Thermal correlation of the spin-½ compass–Heisenberg model on the square lattice with two types of bond at T = 30

The infinite square lattice has a site at each integer (x,y). Sites that differ by (1,0) share a bond of type 1, and those that differ by (0,1) share a bond of type 2. Each site has Pauli matrices X, Y, Z, and H is the sum of −5 XᵢXⱼ − YᵢYⱼ − ZᵢZⱼ over bonds of type 1 and −XᵢXⱼ − 5 YᵢYⱼ − ZᵢZⱼ over bonds of type 2. Bound ⟨X₁X₂⟩, where spin 1 is on the site at (0,0) and spin 2 is on the site at (1,0), in any equilibrium state at temperature T = 30 that has all of H's symmetries.

Bounds are rounded outwards (lower ones down, upper ones up), unless marked "about". Gaps come from the printed numbers.

In equilibrium no local operator a can lower the free energy, which gives the energy–entropy balance ⟨a†[H,a]⟩/T ≥ ⟨a†a⟩ ln(⟨a†a⟩/⟨aa†⟩). The right side is convex, and so at least its tangent (1 + t)⟨a†a⟩ − c⟨aa†⟩ whenever c ≥ eᵗ.

Number the nearby sites 3 = (−1,0), 4 = (0,1), 5 = (0,−1), 6 = (2,0), 7 = (1,1), 8 = (1,−1). Then [H, X₁] = 2iZ₁Y₂ + 2iZ₁Y₃ − 2iY₁Z₂ − 2iY₁Z₃ + 10iZ₁Y₄ + 10iZ₁Y₅ − 2iY₁Z₄ − 2iY₁Z₅ and [H, Z₁] = 10iY₁X₂ + 10iY₁X₃ − 2iX₁Y₂ − 2iX₁Y₃ + 2iY₁X₄ + 2iY₁X₅ − 10iX₁Y₄ − 10iX₁Y₅, and so on. Symmetry, with complex conjugation, reduces the averages needed below to m₁ = ⟨X₁X₂⟩, m₂ = ⟨Y₁Y₂⟩, m₃ = ⟨Z₁Z₂⟩, m₄ = ⟨X₂X₄⟩, m₅ = ⟨X₂X₃⟩, m₆ = ⟨Y₂Y₃⟩, m₇ = ⟨Z₂Z₃⟩ and m₈ = ⟨Z₂Z₄⟩. Each inequality is scaled to whole numbers.

For a lower bound:
a = −Y₁Y₂ + Z₁Z₂ has ⟨a†a⟩ = 2 + 2m₁, ⟨aa†⟩ = 2 + 2m₁ and ⟨a†[H,a]⟩ = 80m₁ + 20m₂ + 12m₃ + 16m₄ + 40m₅, and with t = 0, c = 1 gives 20m₁ + 5m₂ + 3m₃ + 4m₄ + 10m₅ ≥ 0.
a = Z₂ − iX₁Y₂ + Z₁ has ⟨a†a⟩ = 3 − 2m₁ + 2m₂ + 2m₃, ⟨aa†⟩ = 3 + 2m₁ − 2m₂ + 2m₃ and ⟨a†[H,a]⟩ = −16 + 116m₁ + 4m₂ − 4m₃ + 32m₄ − 20m₅ + 4m₆, and with t = 0, c = 1 gives −4 + 59m₁ − 29m₂ − m₃ + 8m₄ − 5m₅ + m₆ ≥ 0.
a = −iY₂ + X₁Z₂ − iY₁ has ⟨a†a⟩ = 3 − 2m₁ + 2m₂ + 2m₃, ⟨aa†⟩ = 3 + 2m₁ + 2m₂ − 2m₃ and ⟨a†[H,a]⟩ = −16 + 96m₁ + 4m₃ − 8m₄ − 20m₅ + 4m₇ + 8m₈, and with t = 1/8, c = 17/15 gives −61 + 926m₁ + 2m₂ − 526m₃ − 32m₄ − 80m₅ + 16m₇ + 32m₈ ≥ 0.
a = −iY₂ + X₁Z₂ − iY₁ + Z₁X₂ has ⟨a†a⟩ = 4 − 4m₁ + 4m₂ + 4m₃, ⟨aa†⟩ = 4 + 4m₁ + 4m₂ − 4m₃ and ⟨a†[H,a]⟩ = −32 + 152m₁ − 8m₂ − 8m₃ + 64m₄ − 40m₅ + 8m₆ + 8m₇ + 16m₈, and with t = 1/8, c = 17/15 gives −31 + 423m₁ − 7m₂ − 279m₃ + 64m₄ − 40m₅ + 8m₆ + 8m₇ + 16m₈ ≥ 0.
a = −iY₂ + X₁Z₂ + iY₁ − Z₁X₂ has ⟨a†a⟩ = 4 − 4m₁ − 4m₂ − 4m₃, ⟨aa†⟩ = 4 + 4m₁ − 4m₂ + 4m₃ and ⟨a†[H,a]⟩ = −48 + 168m₁ + 72m₂ + 72m₃ − 96m₄ − 40m₅ − 8m₆ − 8m₇ − 16m₈, and with t = −1/4, c = 11/14 gives −153 + 1233m₁ + 237m₂ + 897m₃ − 336m₄ − 140m₅ − 28m₆ − 28m₇ − 56m₈ ≥ 0.
Added with weights 101, 40, 3, 5, 3, these make −957 + 12972m₁ + 27m₂ − 19m₃ − 60m₄ − 50m₅ − 4m₆ + 4m₇ + 8m₈ ≥ 0. As no m exceeds 1 in size, m₁ ≥ 785/12972, about 0.061.

For an upper bound:
a = −Y₁Y₂ − Z₁Z₂ has ⟨a†a⟩ = 2 − 2m₁, ⟨aa†⟩ = 2 − 2m₁ and ⟨a†[H,a]⟩ = 80m₁ + 20m₂ + 12m₃ − 16m₄ − 40m₅, and with t = 0, c = 1 gives 20m₁ + 5m₂ + 3m₃ − 4m₄ − 10m₅ ≥ 0.
a = −iY₂ − X₁Z₂ − iY₁ − Z₁X₂ has ⟨a†a⟩ = 4 + 4m₁ + 4m₂ − 4m₃, ⟨aa†⟩ = 4 − 4m₁ + 4m₂ + 4m₃ and ⟨a†[H,a]⟩ = 32 + 152m₁ + 56m₂ − 8m₃ + 96m₄ + 40m₅ + 8m₆ − 8m₇ − 16m₈, and with t = 1, c = 11/4 gives 61 − 209m₁ + 73m₂ + 281m₃ + 48m₄ + 20m₅ + 4m₆ − 4m₇ − 8m₈ ≥ 0.
a = −iY₂ − X₁Z₂ + iY₁ + Z₁X₂ has ⟨a†a⟩ = 4 + 4m₁ − 4m₂ + 4m₃, ⟨aa†⟩ = 4 − 4m₁ − 4m₂ − 4m₃ and ⟨a†[H,a]⟩ = 48 + 168m₁ − 24m₂ + 72m₃ − 64m₄ + 40m₅ − 8m₆ + 8m₇ + 16m₈, and with t = 1, c = 11/4 gives 69 − 201m₁ − 57m₂ − 249m₃ − 32m₄ + 20m₅ − 4m₆ + 4m₇ + 8m₈ ≥ 0.
a = Z₂ + iX₁Y₂ − iY₁X₂ − Z₁ has ⟨a†a⟩ = 4 + 4m₁ + 4m₂ − 4m₃, ⟨aa†⟩ = 4 − 4m₁ − 4m₂ − 4m₃ and ⟨a†[H,a]⟩ = 48 + 168m₁ + 72m₂ − 24m₃ + 96m₄ + 40m₅ + 8m₆ − 8m₇ − 16m₈, and with t = 1, c = 11/4 gives 69 − 201m₁ − 249m₂ − 57m₃ + 48m₄ + 20m₅ + 4m₆ − 4m₇ − 8m₈ ≥ 0.
Added with weights 75, 18, 21, 2, these make 2685 − 6885m₁ − 6m₂ − 60m₃ − 12m₄ + 70m₅ − 4m₆ + 4m₇ + 8m₈ ≥ 0. As no m exceeds 1 in size, m₁ ≤ 2849/6885, about 0.414.

Imposing this for every a on k connected sites, at 12 equally spaced t up to ±0.6875, with stationarity and positive density matrices on k + 1 sites, is a semidefinite program. Gaps are relative to a 14-site cluster's uncertified 0.16.
k | shapes of k sites | unknown averages | m₁ ≥ | m₁ ≤ | gap | time
1 | 1 | 3 | −0.202 | 1.000 | 751% | 0.07 s
2 | 1 | 8 | 0.080 | 0.351 | 169% | 0.1 s
3 | 2 | 87 | 0.111 | 0.262 | 94% | 2 s

At k = 3, the range is [−0.667, 0.667] without the balance inequalities, [0.111, 0.637] with only the negative t, [0.099, 0.263] with only the positive t, and [0.110, 0.267] with four t up to ±0.5625. Leaving out stationarity changes neither end by as much as 0.001. At other temperatures, with the t spaced to suit, it is [0.037, 0.047] at T = 120, [0.067, 0.105] at T = 60, [0.154, 0.584] at T = 15 and [0.173, 0.667] at T = 15/2.